Anticommutation bounds for Ising bonds with mixed axes in a field on a trivalent cage of 1 triangle, 4 quadrilaterals, 2 pentagons, 1 hexagon and 1 heptagon

With Pauli matrices X, Y, Z on 14 sites, H is the sum of
3XᵢXⱼ on i–j = 1–2, 1–3, 1–6, 2–3, 2–14, 4–5, 4–13, 6–7, 7–10, 8–9, 9–12, 10–11, 11–14
3ZᵢZⱼ on i–j = 3–4, 5–6, 5–8, 7–8, 9–10, 11–12, 12–13, 13–14
−Zᵢ on every site
Bound its lowest eigenvalue E₀.

Bounds, including those on the stars' eigenvalues, are rounded outwards (lower ones down, upper ones up). Percentages come from the printed bounds.

The 35 terms alone give E₀ ≥ −21×3 − 14×1 = −77. If strings P anticommute in pairs, (Σ cP)² = Σ c². Split H into such groups, and add up their minima:
  3X₁X₂ − Z₂ ≥ −√10
  3X₁X₃ − Z₃ ≥ −√10
  3X₁X₆ − Z₆ ≥ −√10
  3X₂X₃ + 3Z₃Z₄ ≥ −√18
  3X₂X₁₄ + 3Z₁₃Z₁₄ ≥ −√18
  3X₄X₅ + 3Z₅Z₈ ≥ −√18
  3X₄X₁₃ + 3Z₁₂Z₁₃ ≥ −√18
  3X₆X₇ + 3Z₅Z₆ ≥ −√18
  3X₇X₁₀ − Z₇ ≥ −√10
  3X₈X₉ + 3Z₇Z₈ ≥ −√18
  3X₉X₁₂ + 3Z₉Z₁₀ ≥ −√18
  3X₁₀X₁₁ − Z₁₁ ≥ −√10
  3X₁₁X₁₄ + 3Z₁₁Z₁₂ ≥ −√18
  the 9 terms left, one by one, ≥ −9
So E₀ ≥ −5×√10 − 8×√18 − 9×1 ≥ −58.753.

Halving some terms between two groups does better:
  1.5X₁X₂ − Z₁ ≥ −√3.25
  1.5X₁X₂ − Z₂ ≥ −√3.25
  3X₁X₃ + 1.5Z₃Z₄ ≥ −√11.25
  1.5X₁X₆ + 1.5Z₅Z₆ ≥ −√4.5
  1.5X₁X₆ − Z₆ ≥ −√3.25
  1.5X₂X₃ + 1.5Z₃Z₄ ≥ −√4.5
  1.5X₂X₃ − Z₃ ≥ −√3.25
  3X₂X₁₄ + 3Z₁₃Z₁₄ ≥ −√18
  1.5X₄X₅ + 3Z₅Z₈ ≥ −√11.25
  1.5X₄X₅ − Z₅ ≥ −√3.25
  1.5X₄X₁₃ − Z₄ ≥ −√3.25
  1.5X₄X₁₃ − Z₁₃ ≥ −√3.25
  1.5X₆X₇ + 1.5Z₅Z₆ ≥ −√4.5
  1.5X₆X₇ − Z₇ ≥ −√3.25
  3X₇X₁₀ + 3Z₇Z₈ ≥ −√18
  1.5X₈X₉ − Z₈ ≥ −√3.25
  1.5X₈X₉ − Z₉ ≥ −√3.25
  1.5X₉X₁₂ + 3Z₁₂Z₁₃ ≥ −√11.25
  1.5X₉X₁₂ − Z₁₂ ≥ −√3.25
  1.5X₁₀X₁₁ + 3Z₉Z₁₀ ≥ −√11.25
  1.5X₁₀X₁₁ − Z₁₁ ≥ −√3.25
  1.5X₁₁X₁₄ + 3Z₁₁Z₁₂ ≥ −√11.25
  1.5X₁₁X₁₄ − Z₁₄ ≥ −√3.25
  −Z₁₀ ≥ −1
So E₀ ≥ −13×√3.25 − 5×√11.25 − 3×√4.5 − 2×√18 − 1 ≥ −56.056.

Or split H into stars, each with the field on a site and half of each of its bonds. Their lowest eigenvalues are at least −4.61 for {1,2}, −3.906 for {3,4,6,7,9,10,11,14} and −4.273 for {5,8,12,13}, so E₀ ≥ −57.56.

From above, take a stabilizer state with X₁X₃ = X₁X₆ = X₂X₃ = X₂X₁₄ = X₄X₅ = X₄X₁₃ = X₆X₇ = X₇X₁₀ = X₈X₉ = X₉X₁₂ = X₁₀X₁₁ = −1. Then X₁₁X₁₄ = X₁X₃·X₁X₆·X₂X₃·X₂X₁₄·X₆X₇·X₇X₁₀·X₁₀X₁₁ = −1 and X₁X₂ = X₁X₃·X₂X₃ = +1 (frustrated). The other 22 terms average 0, as each anticommutes with one of these (Z₃Z₄ with X₁X₃, Z₅Z₆ with X₁X₆, Z₅Z₈ with X₄X₅, Z₇Z₈ with X₆X₇, Z₉Z₁₀ with X₇X₁₀, Z₁₁Z₁₂ with X₉X₁₂, Z₁₂Z₁₃ with X₄X₁₃, Z₁₃Z₁₄ with X₂X₁₄, …). So E₀ ≤ −12×3 + 3 = −33.

A Lanczos vector on 16,384 states certifies E₀ ≤ −38.43348. Relative to that upper bound, the groups are 46% off, the stars 50% and the stabilizer state 14%. A moment bound minimizes ⟨H⟩ requiring only ⟨O†O⟩ ≥ 0, for O in the span of 1 and:
  the 42 single Paulis (100 moments after symmetry): E₀ ≥ −58.448, 52% off
  the 35 terms, knowing only which anticommute (Lovász): E₀ ≥ −54.681, 42% off
  the terms, with their true products (290 moments, 0.1 s): E₀ ≥ −43.444, 13% off
  + all strings on a site or bond (1305 moments, 2 s): E₀ ≥ −40.264, 4.8% off
  + products of touching terms (1954 moments, 4 s): E₀ ≥ −38.921, 1.3% off

Uncertified means of each type of term:
term | Lovász | last relaxation | a ground state
XX | −0.718 | −0.666 | −0.696
ZZ | −0.708 | −0.447 | −0.389
Z | 0.693 | 0.158 | 0.138